A pentagon in the magnetic field B = 2.5

The vertices are (0, 0), (1, 0), (5, 1), (4, 2) and (0, 2). Bound the lowest eigenvalue λ₁ of the continuum (−i∇ − A)², with curl A = B and hard walls.

Bounds, including that on |A|, are rounded outwards (lower ones down, upper ones up). Percentages come from the printed bounds.

The flux is 2.5×7.5/2π = 2.98 quanta. Take A = B(−0.8y + 0.8, 0.2x − 0.4).

corner | A/B | squared
(0, 0) | (0.8, −0.4) | 0.8
(1, 0) | (0.8, −0.2) | 0.68
(5, 1) | (0, 0.6) | 0.36
(4, 2) | (−0.8, 0.4) | 0.8
(0, 2) | (−0.8, −0.4) | 0.8

So |A| ≤ 0.895B, and by the triangle inequality no √λₙ moves faster than 0.895 per unit of B. If the bound so carried for level n exceeds Ritz value n − 1, Lehmann–Goerisch restores tight lower bounds below n. Each step thus spends at least one level. At B = 0, where Lehmann–Goerisch starts the chain from Liu's bound on a higher level, 3.7928 ≤ λ₁ ≤ 3.7929. Each row carries one bound to the next field, checks it against the Ritz value below it, and encloses λ₁ there.

at the old B | new B | carried bound | Ritz | λ₁
λ₁₇ ≥ 37.11 | 0.1 | (√37.11 − 0.0895)² ≥ 36.02 | λ₁₆ ≤ 35.76 | 3.793 to 3.794
λ₁₆ ≥ 35.56 | 0.3 | (√35.56 − 0.179)² ≥ 33.45 | λ₁₅ ≤ 33.14 | 3.800 to 3.801
λ₁₅ ≥ 33.04 | 0.44 | (√33.04 − 0.1253)² ≥ 31.61 | λ₁₄ ≤ 31.46 | 3.809 to 3.810
λ₁₄ ≥ 31.20 | 0.6 | (√31.20 − 0.1432)² ≥ 29.62 | λ₁₃ ≤ 29.44 | 3.822 to 3.823
λ₁₃ ≥ 29.32 | 0.84 | (√29.32 − 0.2148)² ≥ 27.03 | λ₁₂ ≤ 26.84 | 3.851 to 3.852
λ₁₂ ≥ 26.78 | 0.94 | (√26.78 − 0.0895)² ≥ 25.86 | λ₁₁ ≤ 25.75 | 3.866 to 3.867
λ₁₁ ≥ 25.57 | 1.06 | (√25.57 − 0.1074)² ≥ 24.49 | λ₁₀ ≤ 24.35 | 3.886 to 3.887
λ₁₀ ≥ 24.27 | 1.38 | (√24.27 − 0.2864)² ≥ 21.53 | λ₉ ≤ 21.37 | 3.950 to 3.951
λ₉ ≥ 21.34 | 1.56 | (√21.34 − 0.1611)² ≥ 19.87 | λ₈ ≤ 19.78 | 3.994 to 3.995
λ₈ ≥ 19.73 | 1.86 | (√19.73 − 0.2685)² ≥ 17.41 | λ₇ ≤ 17.27 | 4.077 to 4.078
λ₇ ≥ 17.25 | 2.16 | (√17.25 − 0.2685)² ≥ 15.09 | λ₆ ≤ 15.03 | 4.175 to 4.176
λ₆ ≥ 14.99 | 2.34 | (√14.99 − 0.1611)² ≥ 13.76 | λ₅ ≤ 13.66 | 4.240 to 4.242
λ₅ ≥ 13.63 | 2.5 | (√13.63 − 0.1432)² ≥ 12.59 | λ₄ ≤ 11.00 | 4.30304 to 4.30306

After 13 steps with 791 quintic functions (1.9 s), 4.30304 ≤ λ₁ ≤ 4.30306, a width of 0.0039% of the magnetic shift, which is about 4.30306 − 3.7928 = 0.51026. Also 6.034 ≤ λ₂ ≤ 6.035 and 8.215 ≤ λ₃ ≤ 8.216. The Landau bound λ₁ ≥ B reaches 58% of λ₁, and the diamagnetic bound, which is the field-free 3.7928, reaches 88%. Uncertified, the field-free state has the position covariance C ≈ [0.441, 0.041; 0.041, 0.114], so its shift B² det C/tr C ≈ 0.547 in the best linear gauge is 1.07 times the true one.